Whole electrons as constraints: dichlorodifluoromethane (CCl₂F₂) as the C–F1 bond stretches, (8e, 8o)

The model geometry is C2v, with these bond lengths in Å: each C–F 1.33; each C–Cl 1.77. Angles: F1–C–F2 107°, Cl1–C–Cl2 111°. From there C–F1 is set to r = 1.33, 2.3, 2.7 and 3.3 Å, the pieces moving rigidly. At each point H is the Coulomb Hamiltonian of 8 electrons in the 8 active orbitals of a ¹A′ CASSCF/6-31G solution, with 25 inner orbitals (15 a′, 10 a″) kept full. This finite model is defined by its integrals in double precision, and its lower bounds say nothing about the continuum.

The active orbitals are rotated to diagonalize their Löwdin population on one side of the bond, A (F1), assigned to A if that exceeds ½, and made natural within each side. At 3.3 Å, A has orbital 1 of these (Cs labels):
1 (a′): F1 2p
2 (a′): σ(C–F2); F2 2p 54%, C 2s 29%
3 (a′): σ(C–F, C–Cl); Cl 3p 43%, C 2p 26%, F2 2p 17%
4 (a″): σ(C–Cl); Cl 3p 62%, C 2p 37%
5 (a′): on C; C 2p 66%, C 2s 18%
6 (a′): σ*(C–Cl); Cl 3p 41%, C 2s 28%
7 (a″): σ*(C–Cl); C 2p 53%, Cl 3p 36%
8 (a′): σ*(C–F2); C 2p 53%, F2 2p 22%, non-valence 10%

E(r) is H's lowest singlet eigenvalue, in millihartree (mEh) from −1155.651 hartree, and the stretching energy is E(3.3 Å) − E(1.33 Å). Do the density-matrix lower bounds share out fractions of an electron, and what does it buy to forbid that?

Energy bounds are rounded outwards (lower ones down, upper ones up). The gaps and percentages that follow come from the printed numbers.

⟨H⟩ is linear in the one- and two-electron density matrices (the moments), so its minimum under conditions that every state obeys is a lower bound, here certified in interval arithmetic. The minimizing moments are called the optimum. With annihilators a, occupations n = a†a and their total N, ⟨B†B⟩ ≥ 0 for any linear combination B of monomials aa (D), a†a† (Q) or a†a (G). For aaa (T1) or a†aa (T2), the three-electron terms cancel in ⟨B†B + BB†⟩ ≥ 0. The moments are spin-invariant, and obey the sum rules ⟨X(N − 8)⟩ = ⟨XS_z⟩ = 0 for X = 1 or a†a.

A count K, meaning a sum of occupations with integer coefficients, has integer eigenvalues, so ⟨(K − j)(K − j − 1)⟩ ≥ 0 for every whole j. This cut is linear in the moments. It says that if ⟨K⟩ has the fractional part f, then K's variance is at least f(1 − f), where G only asks for 0.

Full CI gives a numerically exact trial state Ψ, and a stretching energy of 125.147 mEh. Each lower bound below is followed by its gap to the trial energy, as a share of that. N_A counts the active electrons on A, and is listed by its mean and variance (rounded and uncertified).
r | E ≤ | N_A in Ψ | E ≥ by DQG | its N_A | E ≥ by DQG+T1+T2 | its N_A
1.33 Å | −0.070 | 1.315, 0.358 | −19.02 (15%) | 1.311, 0.349 | −0.457 (0.31%) | 1.315, 0.358
2.3 Å | 102.134 | 1.089, 0.112 | 79.3 (18%) | 1.090, 0.111 | 101.483 (0.52%) | 1.089, 0.112
2.7 Å | 119.443 | 1.022, 0.032 | 96.9 (18%) | 1.024, 0.033 | 118.810 (0.51%) | 1.022, 0.032
3.3 Å | 125.077 | 1.002, 0.003 | 102.9 (18%) | 1.003, 0.004 | 124.445 (0.51%) | 1.002, 0.003
At 3.3 Å neither optimum clearly breaks the cut for N_A, but other counts can still be too sharp.

At 3.3 Å, Ψ has the leading weights |12221000⟩ 0.947, |12111110⟩ 0.0085, |12201020⟩ 0.0066, |10221002⟩ 0.0037 (digits are occupations), and the mean occupations 1.00, 1.98, 1.97, 1.96, 1.00, 0.04, 0.03, 0.03. The DQG optimum has 1.00, 1.96, 1.96, 1.95, 1.00, 0.05, 0.04, 0.03. A search over coefficients 0 and ±1 now adds, at first one at a time, cuts that are violated by over 0.001 (n with no arrow counts both spins). Each line describes the optimum under the cuts above it, only the first few are shown, and a sum marked ≈ was taken before rounding. From DQG, each line's cut is the best of up to six tried.

From DQG, where E ≥ 102.9:
K = n₁↑ + n₂↓ + n₈↑ − n₂↑ − n₈↓ has the mean 0.5014 and the variance 0.2448, below 0.5014×0.4986 = 0.2500 (in Ψ, 0.5010 and 0.2683). Imposing ⟨K(K − 1)⟩ ≥ 0 gives E ≥ 103.0, with 0.5% of the gap closed.
K = n₂↑ + n₃ + n₆ + n₈ has the mean 3.0212 and the variance 0.0168, below 0.0212×0.9788 = 0.0208 (in Ψ, 3.0177 and 0.0311). Imposing ⟨(K − 3)(K − 4)⟩ ≥ 0 gains next to nothing.

At 2.3 Å, the orbitals are 1 [F1 2p, a′], 2 [σ(C–F2), a′], 3 [σ(C–F, C–Cl), a′], 4 [σ(C–Cl), a″], 5 [on C, a′], 6 [σ*(C–Cl), a′], 7 [σ*(C–Cl), a″] and 8 [σ*(C–F2), a′], with the first on A. Ψ has the leading weights |12221000⟩ 0.836, |22220000⟩ 0.097, |02222000⟩ 0.015, |12111110⟩ 0.0078, and the mean occupations 1.09, 1.97, 1.97, 1.96, 0.91, 0.04, 0.03, 0.03. The DQG optimum has 1.09, 1.96, 1.96, 1.95, 0.91, 0.05, 0.05, 0.03.

From DQG, where E ≥ 79.3:
K = n₁ + n₃↑ + n₅ has the mean 2.9794 and the variance 0.0177, below 0.9794×0.0206 = 0.0202 (in Ψ, 2.9833 and 0.0224). Imposing ⟨(K − 2)(K − 3)⟩ ≥ 0 gains next to nothing.
K = n₂↑ + n₄ + n₇ has the mean 2.9787 and the variance 0.0185, below 0.9787×0.0213 = 0.0208 (in Ψ, 2.9824 and 0.0284). Imposing ⟨(K − 2)(K − 3)⟩ ≥ 0 gains next to nothing.

The lower bounds after up to 14 such cuts each (at most 12 a round), with the share of each gap that the cut for N_A alone closes, and that all of them close (– if the search found none violated by over 0.001 at the start, or there was no gap):
r | DQG and cuts | N_A alone | all cuts | DQG+T1+T2 and cuts | N_A alone | all cuts
1.33 Å | −18.99 (15%) | – | 0.2% | −0.457 (0.31%) | – | –
2.3 Å | 79.3 (18%) | – | 0% | 101.483 (0.52%) | – | –
2.7 Å | 97.0 (18%) | – | 0.4% | 118.810 (0.51%) | – | –
3.3 Å | 103.0 (18%) | – | 0.5% | 124.445 (0.51%) | – | –

At 3.3 Å, DQG with cuts (11 s, the whole search included) is still looser than DQG+T1+T2 without (6.8 s). In this orbital space the stretching energy is at least 102.9 − (−0.070) = 102.97 mEh by DQG, and at least 124.445 − (−0.070) = 124.515 by DQG+T1+T2.